Three qubits on a triangle with XY exchange, and one mode with bond coupling

With Pauli matrices X, Y, Z and an untruncated oscillator a, in units of a's quantum,
H = 0.5(Z₁ + Z₂ + Z₃) + 0.5(X₁X₂ + Y₁Y₂ + X₁X₃ + Y₁Y₃ + X₂X₃ + Y₂Y₃) + a†a + 0.25(X₁X₂ + Y₁Y₂ − X₂X₃ − Y₂Y₃)(a + a†).
Bound the ground energy E from below, by sums of squares and by constraints on the ground state's moments.

Bounds are rounded outwards (lower ones down, upper ones up). Gaps and percentages come from the printed numbers, unless stated otherwise.

H is real and commutes with Z₁Z₂Z₃ and the relabelling (3 → 1, 1 → 3, a → −a). A Ritz state with up to 8 quanta gives E ≤ −1.8882147, which is S ≈ 0.388 below the uncoupled level at −1.500. Dropping the square A†A with A = 0.25(X₁X₂ + Y₁Y₂ − X₂X₃ − Y₂Y₃) + a leaves −0.25 + 0.5(Z₁ + Z₂ + Z₃) + 0.5(X₁X₂ + Y₁Y₂ + X₂X₃ + Y₂Y₃) + 0.125(Z₁Z₂ + Z₂Z₃) + 0.625(X₁X₃ + Y₁Y₃), so E ≥ −2.0000, a gap of 0.29 S.

Any other squares A†A may be dropped too, if what remains acts on the qubits alone. Letting A combine a, a† and qubit operators of the same symmetry gives −1.9016, closing 88% of that gap. Further terms in A, the best pair first, with the runners-up in brackets:
Z₂a and Z₂a†: −1.8915, 97% closed (in their place, the pair with Z₁Z₃a would reach about −1.8915 and that with X₁X₃a −1.8954).
X₁X₃a and X₁X₃a†: −1.8908, 98% closed (in their place, the pair with Y₁Y₃a would reach about −1.8908 and that with X₁Z₂X₃a −1.8908).
(X₁X₂a + X₂X₃a) and (X₁X₂a† + X₂X₃a†): −1.8896, 99% closed (in their place, the pair with (i(X₁Y₂a + Y₂X₃a)) would reach about −1.8896 and that with Y₁Y₃a −1.8896).

Allowing every A that is linear in the oscillator is the same as minimizing ⟨H⟩ over moments of degree 2 with all ⟨A†A⟩ ≥ 0, and gives −1.8896. An eigenstate also has ⟨[H, O]⟩ = 0, which that optimum violates. Of the most violated cases, these four gain most, with shares from unrounded bounds:
[H, X₁X₂a] = −0.25 + 0.25(Z₁Z₂ + X₁X₃) + 0.25iX₁Z₂Y₃ − X₁X₂a + i(X₁Y₂a + Y₁X₂a) − i(X₁Z₂Y₃a + Z₁X₂Y₃a) + 0.5i(X₁Z₂Y₃a² + X₁Z₂Y₃a†a) has the mean 0.0063. Imposed alone, it closes 1.9% of what is left.
[H, Y₁Y₂a] = −0.25 + 0.25(Z₁Z₂ + Y₁Y₃) − 0.25iY₁Z₂X₃ − i(X₁Y₂a + Y₁X₂a) − Y₁Y₂a + i(Y₁Z₂X₃a + Z₁Y₂X₃a) − 0.5i(Y₁Z₂X₃a² + Y₁Z₂X₃a†a) has the mean 0.0063. Imposed alone, it closes 1.9% of what is left.
[H, Y₁Y₂Z₃a] = −0.25Z₃ − 0.25iY₁X₃ + 0.25(Y₁Z₂Y₃ + Z₁Z₂Z₃) + i(Y₁X₃a + Y₂X₃a) − i(X₁Y₂Z₃a + Y₁X₂Z₃a) − Y₁Y₂Z₃a − 0.5i(Y₁X₃a² + Y₁X₃a†a) has the mean −0.0063. Imposed alone, it closes 1.9% of what is left.
[H, X₁X₂Z₃a] = −0.25Z₃ + 0.25iX₁Y₃ + 0.25(X₁Z₂X₃ + Z₁Z₂Z₃) − i(X₁Y₃a + X₂Y₃a) − X₁X₂Z₃a + i(X₁Y₂Z₃a + Y₁X₂Z₃a) + 0.5i(X₁Y₃a² + X₁Y₃a†a) has the mean −0.0063. Imposed alone, it closes 1.9% of what is left.
A ground state has ⟨O†[H, O]⟩ ≥ 0 as well, since O cannot lower its energy. One case limits the fourth moment:
O = a²: ⟨0.5(X₁X₂a†²a + Y₁Y₂a†²a − X₂X₃a†²a − Y₂Y₃a†²a) + 2a†²a²⟩ ≤ 0.

In the table O runs over the products whose commutator fits the degree, and ⟨Oᵢ†[H, Oⱼ]⟩ is a positive matrix. A row keeps the bound from a subset of its constraints if that came out higher.
constraints | moments | lower bound | gap/S | time
degree 2: squares | 59 | −1.8896 | 0.0036 | 20 ms
and [H, O] | 59 | −1.8894 | 0.0031 | 20 ms
and O†[H, O] | 59 | −1.8894 | 0.0031 | 0.1 s
degree 4: squares alone | 137 | −1.8896 | 0.0036 | 0.1 s
and O†[H, O] for O = a² | 137 | −1.8882206 | 1.5e-5 | 0.1 s
and [H, O] | 137 | −1.8882160 | 3.4e-6 | 0.1 s
and O†[H, O] | 137 | −1.8882160* | 3.4e-6 | 1 s
*Proved, but the solver was too inaccurate to tell whether these constraints give more.
Squares of degree 4 alone gain nothing, as their quartic terms cannot cancel. The solver's residuals are bounded with the ground state's ‖aᵏψ‖ ≤ 1, which follows from taking those powers for O. Maximizing ⟨H⟩ under the last row's constraints gives E ≤ −1.88773 with no trial state.

With ⟨H⟩ held below the Ritz bound, the sixth row encloses these moments of the equal mixture of ground states:
moment | first row's optimum (uncertified) | proved
⟨Z₁⟩ | −0.206 | [−0.2155, −0.2153]
⟨Z₂⟩ | −0.587 | [−0.5693, −0.5690]
⟨X₁X₂⟩ | −0.117 | [−0.1258, −0.1256]
⟨Y₁Y₂⟩ | −0.117 | [−0.1258, −0.1256]
⟨X₁X₃⟩ | −0.728 | [−0.7111, −0.7108]
⟨Y₁Y₃⟩ | −0.728 | [−0.7111, −0.7108]
⟨X₁X₂a⟩ | −0.406 | [−0.4024, −0.4023]
⟨Y₁Y₂a⟩ | −0.406 | [−0.4024, −0.4023]
⟨a²⟩ | 0.406 | [0.4023, 0.4024]